Second-order bounds on the inverse-distance sum at S in sulfur trioxide

Sulfur trioxide, SO₃, is trigonal planar, in the yz plane with one bond along z. It has S–O = 1.45 Å. Ĥ is the Coulomb Hamiltonian of 24 electrons (16 more are frozen) in 14 orbitals: 4a₁′² 3e′⁴ 5a₁′² 4e′⁴ 2a₂″² 5e′⁴ 1e″⁴ 1a₂′² of Hartree–Fock (RHF) in cc-pVDZ, and the lowest 2 of the 4 virtual combinations closest to the STO-3G space. Its rounded integrals define a finite-basis problem, not the continuum one. Energies are in Eh, with totals counted from E(RHF) = −621.988 Eh. The Fock levels are 4a₁′ −1.573 (61% on O), 3e′ −1.430 (78% on O), 5a₁′ −0.877 (79% on O), 4e′ −0.741 (78% on O), 2a₂″ −0.739 (51% on O), 5e′ −0.604 (100% on O), 1e″ −0.557 (100% on O), 1a₂′ −0.530 (100% on O), 3a₂″ 0.077 (51% on S) and 6a₁′ 0.246 (60% on O). Percentages are uncertified weights of orbitals on sets of like atoms and, below, of vectors in excitations i → a of the RHF determinant (only the largest are listed).

ψ is the lowest of 861 ¹A₁ states (in C₂v), and A is the inverse-distance sum at S, Σ1/r over the active electrons, with r measured from the S nucleus (in a₀⁻¹). Operators are projected on these states. Enclose ⟨A⟩ in ψ with a width quadratic in the error of the trial states φ: the normalized Møller–Plesset wavefunctions through a given order. A sharp floor under the second level may be used. Bounds are rounded outwards. Widths are taken from the printed bounds; other table entries, intermediate steps and diagnostics use unrounded values.

As exceptions, shares of the width and ratios quoted in the text come from the printed numbers. The bound s on the sine of φ's angle to ψ is rounded up.

The one-electron matrix of A has the rounded eigenvalues 0.292, 0.301 (×2), 0.345, 0.348, 0.365 (×2), 0.383 (×2), 0.44, 0.603 (×2), 0.748, 0.885. Filling the unrounded ones from either end with 12 pairs gives A₋ = 9.45 ≤ A ≤ A₊ = 11.54. The second ¹A₁ level (73% 1e″ → 3a₂″), rounded down, is β = 0.263. A verified Cholesky factorization of Ĥ − β plus a rank-one term proves that only ψ lies below it (this step needs the whole matrix, and is not timed below). Let E and a be the means in φ, r = (Ĥ − E)φ, σ = ‖r‖ and f = (A − a)φ. By Temple and Eckart, the sine of φ's angle to ψ is at most s = σ/√(σ² + (β − E)²).

For x ⊥ φ, subtracting [Ĥ, |x⟩⟨φ| − |φ⟩⟨x|] from A leaves ⟨A⟩ unchanged since ψ is an eigenstate (the hypervirial theorem). In φ, the mean becomes a′ = a − 2⟨r, x⟩ and the spread ρ = ‖f − Kx‖, where K is Ĥ − E projected off φ. Splitting ψ along and across φ then puts ⟨A⟩ between a′ ∓ 2sρ + s²(A∓ − a′ ∓ 2σ‖x‖), and solving Kx ≈ f removes the term linear in s.

Order 4 has E = −0.0696 and σ = 0.009747, so s = 0.009747/√(0.009747² + 0.3326²) ≈ 0.0293. It has a = 10.47460, ‖f‖ = 0.3890 and ⟨r, f⟩ = −0.000509. On f, K has mean 0.91386 and root mean square 0.99188, so the best multiple is x = (0.91386/0.99188²) f = 0.929 f, with ρ = 0.3890×√(1 − (0.91386/0.99188)²) ≈ 0.151. With x minimizing ρ among m vectors f, Kf, …:
m | ms | ρ | ‖x‖ | a′ | 2sρ | lower | upper
0 | – | 0.389 | 0 | 10.47460 | 0.0228 | 10.450 | 10.499
1 | 1 | 0.151 | 0.361 | 10.47555 | 0.00886 | 10.465 | 10.486
2 | 4 | 0.0662 | 0.474 | 10.47647 | 0.00388 | 10.4717 | 10.4813
4 | 6 | 0.0220 | 0.515 | 10.47701 | 0.00129 | 10.4748 | 10.4793
8 | 10 | 0.00132 | 0.526 | 10.47712 | 7.76×10⁻⁵ | 10.4761 | 10.4782
16 | 14 | 2.52×10⁻⁶ | 0.526 | 10.47711 | 1.48×10⁻⁷ | 10.4762 | 10.4781

At m = 8 the bounds are 10.47712 − 7.76×10⁻⁵ − 0.000858×(1.027 + 0.010) and 10.47712 + 7.76×10⁻⁵ + 0.000858×(1.063 + 0.010). The two terms in ρ are then 7.4% of the width, against 93% at m = 0. The last x is 58% 2a₂″ → 3a₂″, 26% 5a₁′ → 6a₁′ and 4.3% 1e″² → 3a₂″², and its largest contributions to a′ − a are 0.00045 (1e″² → 3a₂″²), 0.00042 (2a₂″ → 3a₂″) and 0.00034 (5e′ 1e″ → 3a₂″ 6a₁′).

Diagonalization gives 10.4771312, from which these errors are counted. Each row uses the first m within 15% of its best width, and the last column divides its width by 0.0534, the distance from RHF's 10.4237 to the uncertified true 10.4771 (A₋ or A₊ marks a bound no better than that):
φ | dimension | σ | s | error of a | of the last a′ | width at m = 0 | m used | lower | upper | relative width
RHF | 1 | 0.320 | 0.774 | −0.053 | 0.0042 | 2.1 | 2 | A₋ | 11.5 | 38
order 1 | 94 | 0.122 | 0.355 | −0.045 | 0.00045 | 0.84 | 4 | 10.30 | 10.65 | 6.6
order 2 | 861 | 0.0484 | 0.145 | −0.014 | −0.00021 | 0.28 | 8 | 10.453 | 10.501 | 0.90
order 3 | 861 | 0.0218 | 0.0654 | −0.0070 | −5.9×10⁻⁵ | 0.12 | 8 | 10.4724 | 10.4820 | 0.18
order 4 | 861 | 0.00975 | 0.0293 | −0.0025 | −1.7×10⁻⁵ | 0.049 | 8 | 10.4761 | 10.4782 | 0.039
order 6 | 861 | 0.00204 | 0.00613 | −0.00045 | −9.1×10⁻⁷ | 0.0097 | 16 | 10.477091 | 10.477171 | 0.0015
order 8 | 861 | 0.000423 | 0.00128 | −8.0×10⁻⁵ | −4.4×10⁻⁸ | 0.0021 | 16 | 10.4771294 | 10.4771329 | 6.6×10⁻⁵

From order 1 to order 8, s falls 280-fold, the plain width 400-fold and the corrected one 100000-fold. The RHF value, 10.42371752, is first excluded by order 2, and order 8 proves that correlation in this space raises ⟨A⟩ by 0.0534118 to 0.0534154 a₀⁻¹. Of the uncertified shift, 0.0534, changes of occupation (chiefly 2a₂″ −0.016, 5e′ −0.018, 1e″ −0.055, 3a₂″ +0.071 and 6a₁′ +0.041) supply 0.0190. The other 0.0344 is off-diagonal, A_pq times the density matrix, with its largest terms from 2a₂″–3a₂″ (2×0.197×0.0753 ≈ 0.030) and 5a₁′–6a₁′ (2×0.189×0.0235 ≈ 0.0089).

Changing S–O from 1.45 Å, with new orbitals, order 8 gives:
S–O | RHF | range | s | m | ρ | a′ | lower | upper
1.30 Å | 11.243 | [10.37, 12.43] | 0.00033 | 16 | 6.4×10⁻⁷ | 11.2748471 | 11.2748470 | 11.2748473
1.70 Å | 9.463 | [8.31, 10.42] | 0.013 | 16 | 3.1×10⁻⁵ | 9.55873 | 9.55854 | 9.55886
2.00 Å | 8.698 | [7.51, 9.7] | 0.061 | 8 | 0.0045 | 8.8168 | 8.8113 | 8.8207
2.30 Å | 8.157 | [7.01, 9.31] | 0.034 | 16 | 0.00013 | 8.1786 | 8.1773 | 8.1800

So ⟨A⟩ falls at each step from 1.30 Å to 2.30 Å.